Bound states of a network with four attractive vertices and four leads

The wires are AB, BH, CD, CL, EF, FG, FH, IK, JK of length 1; AC, DE, DG, HI, HJ, KL of length 2. Half-infinite leads start at B, G, I and K. A continuous ψ has the energy ∫ψ′² + Σαψ(vertex)², with α = −2 at G and L; α = −1 at A and J; α = 0 at B, C, D, H and K; α = 1 at E, F and I. Count the levels λ = −κ² below the continuum, and bound them.

Bounds on λ and κ are rounded outwards (lower ones down, upper ones up), and for the supersolution κ coth κℓ is rounded down and κ/sinh κℓ up. Percentages and factors come from the printed bounds, and are rounded up.

For given vertex values, named after the vertices, the least energy is approached with ψ linear on the wires and nearly constant on the leads:

A²/2 + 2B² + 5C²/2 + 2D² + 5E²/2 + 4F² − G²/2 + 3H² + 5I²/2 + J²/2 + 5K²/2 − L²/2 − 2AB − AC − 2BH − 2CD − 2CL − DE − DG − 2EF − 2FG − 2FH − HI − HJ − 2IK − 2JK − KL
= (1/2)(A − 2B − C)² + (5/2)(E − D/5 − 2F/5)² − (1/2)(G + D + 2F)² + (12/5)(D − 5C/12 + F/3)² + (16/3)(F + C/16 − 3H/16)² + (5/2)(I − H/5 − 2K/5)² + (1/2)(J − H − 2K)² + (1/10)(K − 12H − 5L)² − 3(L + C/3 + 2H)² + (91/48)(C − 48B/91 + 99H/91)² − (48/91)(B − H/6)² − (29/12)H².

With four negative squares, there are exactly four negative levels.

Cutting every wire at its midpoint lowers all levels, and forcing ψ = 0 at a vertex's neighbours raises the lowest. Either way, each attractive vertex is left at the centre of a star, whose κ solves one equation.

vertex | cut star | pinned star
A, J | κ[tanh(κ/2) + tanh(κ)] = 1, κ ≤ 0.888 | unbound: Σ1/ℓ = 3/2 ≥ 1
G | κ[1 + tanh(κ/2) + tanh(κ)] = 2, κ ≤ 0.926 | κ[1 + coth(κ) + coth(2κ)] = 2, κ ≥ 0.368
L | κ[tanh(κ/2) + tanh(κ)] = 2, κ ≤ 1.362 | κ[coth(κ) + coth(2κ)] = 2, κ ≥ 0.742

So −1.86 ≤ λ₁ ≤ −0.550.

For given vertex values, the least energy plus κ²∫ψ² is a quadratic form. Its matrix Q has the diagonal α + κ×(leads) + Σκ coth κℓ and the off-diagonals −κ/sinh κℓ. At κ = 0.94, (κ coth κℓ, κ/sinh κℓ) is (1.278, 0.867) for ℓ = 1; (0.984, 0.294) for ℓ = 2. Rounded down and applied to (10, 3, 30, 9, 2, 2, 4, 2, 2, 7, 9, 110), Q gives

A: 1.262×10 − 0.867×3 − 0.294×30 = 1.199
B: 3.496×3 − 0.867×(10 + 2) = 0.084
C: 3.540×30 − 0.294×10 − 0.867×(9 + 110) = 0.087
D: 3.246×9 − 0.867×30 − 0.294×(2 + 4) = 1.44
E: 3.262×2 − 0.294×9 − 0.867×2 = 2.144
F: 4.834×2 − 0.867×(2 + 4 + 2) = 2.732
G: 1.202×4 − 0.294×9 − 0.867×2 = 0.428
H: 4.524×2 − 0.867×(3 + 2) − 0.294×(2 + 7) = 2.067
I: 4.202×2 − 0.294×2 − 0.867×9 = 0.013
J: 1.262×7 − 0.294×2 − 0.867×9 = 0.443
K: 4.480×9 − 0.867×(2 + 7) − 0.294×110 = 0.177
L: 0.262×110 − 0.867×30 − 0.294×9 = 0.164

Such a positive vector with no negative row (a supersolution) makes Q positive semidefinite, so λ₁ ≥ −0.8836. In general Q has one negative pivot for each level below −κ². Take the pivots from A to L.

At κ = 0.937 they are 1.26, 2.89, 3.45, 3.02, 3.23, 4.60, 1.00, 4.07, 4.17, 1.24, 3.68, 0.00087, and at 0.936 the negative one is L's −0.00096, so −0.8780 ≤ λ₁ ≤ −0.8760.
At κ = 0.552 they are 0.788, 1.60, 2.52, 2.12, 2.71, 3.96, 0.016, −1.47, 3.46, 0.899, 2.24, 0.115, and at 0.551 the negative ones are H's −2.2 and L's −0.018, so −0.3048 ≤ λ₂ ≤ −0.3036.
At κ = 0.263 they are 0.568, 0.589, 1.02, 1.15, 2.37, 3.66, −0.697, −1.23, 3.02, 0.743, 1.37, 0.00072, and at 0.262 the negative ones are G's −0.70, H's −1.3 and L's −0.014, so −0.06917 ≤ λ₃ ≤ −0.06864.
At κ = 0.103 they are 0.511, 0.158, −3.91, 2.27, 2.40, 3.60, −0.803, 4.98, 2.56, 0.460, −0.022, 0.072, and at 0.102 the negative ones are C's −4.0, G's −0.80, K's −0.026 and L's −0.038, so −0.01061 ≤ λ₄ ≤ −0.01040.

Against those upper bounds, κ² of the deepest cut stars overstates the binding energies by at most a factor of 2.2, a factor of 2.9, a factor of 12 and a factor of 76, and the supersolution, with κ set just above the numerical ground state's, overstates the first by at most 0.87%.

With R the inverse of the zero-energy form's matrix, changing one α by −1/Rᵥᵥ makes that form singular, and a level passes through zero.

vertex | α | Rᵥᵥ | the count becomes
A | −1 | −9.767 | 3 for α ≥ about −0.898
B | 0 | −885/464 | 3 for α ≥ 464/885 ≈ 0.524
C | 0 | −12/29 | 3 for α ≥ 29/12 ≈ 2.42
D | 0 | 155/464 | 5 for α < −464/155 ≈ −2.99
E | 1 | 7/16 | 5 for α < −9/7 ≈ −1.29
F | 1 | 75/464 | 5 for α < −389/75 ≈ −5.19
G | −2 | −17/16 | 3 for α ≥ −18/17 ≈ −1.06
H | 0 | −12/29 | 3 for α ≥ 29/12 ≈ 2.42
I | 1 | −14/29 | 3 for α ≥ 43/14 ≈ 3.07
J | −1 | −582/29 | 3 for α ≥ −553/582 ≈ −0.950
K | 0 | −113/29 | 3 for α ≥ 29/113 ≈ 0.257
L | −2 | −43/29 | 3 for α ≥ −57/43 ≈ −1.33